The saturation field of the Hubbard model with exchange on the martini lattice

Spin-½ electrons move on an infinite two-dimensional lattice with sites A, B, C and D in each cell. Each cell's bonds, with the far end's cell offset in brackets, are of two types:
  α (spokes): A–B, C–A(1,0), D–A(0,1), with t = 1, J = 1
  β (triangles): B–C, B–D, C–D, with t = 1.5, J = 2.25
Each site has three bonds.

  H = Σ_bonds [−t T_ij + J S_i·S_j] + Σ_sites U d_i,

with T_ij = Σ_σ (c†_iσ c_jσ + h.c.), n_i = n_i↑ + n_i↓, d_i = n_i↑ n_i↓ and S_i the spin at i. Here U = 5. There is n = 1 electron per site. A field adds −ω times the total Sᶻ. What is the least ω = ω_c at which the state with all spins up is a ground state?

Bounds are rounded outwards (lower ones down, upper ones up), and Lanczos's values of Δ up; a tiny safety margin can shift even round values. Percentages come from the printed bounds.

A lower bound on ω_c. The polarized state cannot hop, and is an eigenstate of H with energy 39/64 per site. If one flipped spin changes H by Δ, a dilute gas of them wins for ω < −Δ. Apply S⁻_A − S⁻_B − S⁻_C + 2 S⁻_D, summed over the cells R with phase exp(ik·R) at k = (0, π). Lanczos's recursion from this state has the diagonal elements −115/28, ≈2.8522, ≈2.7547, ≈2.7281, ≈2.3895 and squared couplings 25875/1568, ≈11.286, ≈7.8262, ≈13.696. Numbers marked ≈ are rounded from exact fractions, which the later steps use. Two vectors give Δ ≤ −5.9763, and further ones −6.2190, −6.2471 and −6.2539.
A larger basis has every configuration, up to translation, that H reaches in a few steps from a flip within one site. With 160 of them, the lowest Δ is about −5.934 at k = (0, 0), −6.111 at (0, π/2), −6.255 at (0, π), −6.149 at (π/3, −π/3), −6.288 at (2π/3, −2π/3), −6.186 at (2π/3, 2π/3) and −6.255 at (π, π/2). At k = (2π/3, −2π/3) the proved bounds are:
steps | configurations | ω_c is at least
1 | 16 | 6.1272
2 | 34 | 6.2638
3 | 64 | 6.2834
4 | 112 | 6.2876
6 | 226 | 6.2880
Going on to 838 configurations adds nothing at this precision.
The flip can also fall apart. A hole at k = (2π/3, −2π/3) changes H by at most −3.8444, and a distant down electron at k = (0, 0) by at most −0.0695, so ω_c ≥ 3.9139, which is no better.

An upper bound. Spread the terms of one cell of H − ωSᶻ − μ Σ n_i over equivalent places in a cluster operator h, or in several (I, II, …). The whole is then a positive sum of symmetric copies of these, so if all spins up is lowest in each, it is an exact ground state. The table has the least ω for which this was proved, with each type of term's total shared equally and with the shares optimized. In equal sharing, each of several clusters counts once for every symmetric copy that it has per cell. The equivalent sites are B ~ C ~ D. Sites are named by position, so B10 is site B of cell (1,0).
row | sites | bonds | equal weights | optimized | excess over 6.288 | seconds
(a) | B00 C00; A00 B00 | 1β; 1α | 12.030 | 9.447 | 50% | 0.1
(b) | A00 B00 C00 | 1α 1β | 9.225 | 8.962 | 43% | 0.1
(c) | A00 B00 C00 D00 | 1α 3β | 8.787 | 6.862 | 9.1% | 0.2
(d) | A00 B00 C00 D00 A01 | 2α 3β | 7.379 | 6.722 | 6.9% | 0.3
(e) | B00 C00 D00 A01 B01 C01 | 2α 4β | 8.590 | 6.638 | 5.6% | 1
(f) | A00 B00 C00 D00 A01 A10 | 3α 3β | 6.626 | 6.626 | 5.4% | 0.5
(g) | B00 C00 D00 A01 B01 C01 D01 | 2α 6β | 8.218 | 6.580 | 4.6% | 3
(h) | A00 B00 C00 D00 A01 B01 A10 | 4α 3β | 8.401 | 6.486 | 3.1% | 4

Row (a), with sites numbered from 1 as listed, has bonds β 12 in I and α 12 in II. At ω = 9.45 and μ = 2.14, take
  h on I = −4.5 T_12 + 6.75 S_1·S_2 + 15.174(d_1 + d_2)/2 − 6.867(n_1 + n_2)/2 − 22.858(Sᶻ_1 + Sᶻ_2)/2.
  h on II = −3 T_12 + 3 S_1·S_2 + 5 d_1 − 0.174 d_2 − 2.14 n_1 + 0.447 n_2 − 9.45 Sᶻ_1 − 5.492 Sᶻ_2.
All spins up has −16.6085 and −8.414. With Sᶻ lower by ½, 1, 3/2, … the lowest levels exceed that by about 2.96, 0.004, 14.39, 22.86 on I; 0.06, 0.004, 8.29, 14.94 on II. So ω_c ≤ 9.45. The table's 9.447 has a separate certificate, not shown, with less rounded coefficients.

Row (b) has bonds α 12, β 23. At ω = 8.97 and μ = 2.5, take
  h = −3 T_12 − 4.5 T_23 + 3 S_1·S_2 + 6.75 S_2·S_3 + 5 d_1 + 15.19 d_2 − 0.19 d_3 − 2.5 n_1 − 7.595 n_2 + 0.095 n_3 − 8.97 Sᶻ_1 − 15.362 Sᶻ_2 − 11.548 Sᶻ_3.
All spins up has −25.5025. The levels exceed that by about 1.76, 0.01, 6.18, 8.82, 25.36, 35.88. So ω_c ≤ 8.97. The table's 8.962 has a separate certificate.

Row (d) has bonds α 12 45, β 23 24 34. At ω = 6.73 and μ = 1.384, take
  h = −3(T_12 + T_45)/2 − 2.568(T_23 + T_34)/2 − 1.932 T_24 + 3(S_1·S_2 + S_4·S_5)/2 + 4.877(S_2·S_3 + S_3·S_4)/2 + 1.873 S_2·S_4 + 5(d_1 + d_5)/2 + 14.404(d_2 + d_4)/2 + 0.596 d_3 − 1.384(n_1 + n_5)/2 − 4.938(n_2 + n_4)/2 + 0.786 n_3 − 6.73(Sᶻ_1 + Sᶻ_5)/2 − 14.985(Sᶻ_2 + Sᶻ_4)/2 − 5.205 Sᶻ_3.
All spins up has −16.5585. The levels exceed that by about 0.004, 0.007, 0.22, 1.31, 2.56, 4.42, 8.14, 13.07, 21.50, 26.92. So ω_c ≤ 6.73. The table's 6.722 has a separate certificate.

Row (e) has bonds α 34 45, β 12 13 23 56. At ω = 6.65 and μ = 1.944, take
  h = −1.908 T_34 − 1.092 T_45 − 1.059 T_12 − 3.399(T_13 + T_23)/2 − 0.042 T_56 − 1.671 S_3·S_4 + 4.671 S_4·S_5 + 2.635 S_1·S_2 + 4.153(S_1·S_3 + S_2·S_3)/2 − 0.038 S_5·S_6 + 5 d_4 + 4.084(d_1 + d_2)/2 + 12.246 d_3 − 1.331 d_5 + 0.001 d_6 − 1.944 n_4 − 0.835(n_1 + n_2)/2 − 5.609 n_3 + 0.613 n_5 − 0.001 n_6 − 6.65 Sᶻ_4 − 10.414(Sᶻ_1 + Sᶻ_2)/2 − 4.916 Sᶻ_3 − 4.615 Sᶻ_5 − 0.005 Sᶻ_6.
All spins up has −18.6385. The levels exceed that by about 0.003, 0.007, 0.01, 0.01, 0.04, 0.05, 1.44, 5.07, 10.96, 15.42, 21.88, 26.60. So ω_c ≤ 6.65. The table's 6.638 has a separate certificate.

Row (h) is best, and equal weights reach only 6.626. Result: 6.288 ≤ ω_c ≤ 6.486. So no larger complex can lie more than 0.198 per flip below the best of the trial states. The upper bound comes from row (h), by a separate certificate that is not shown.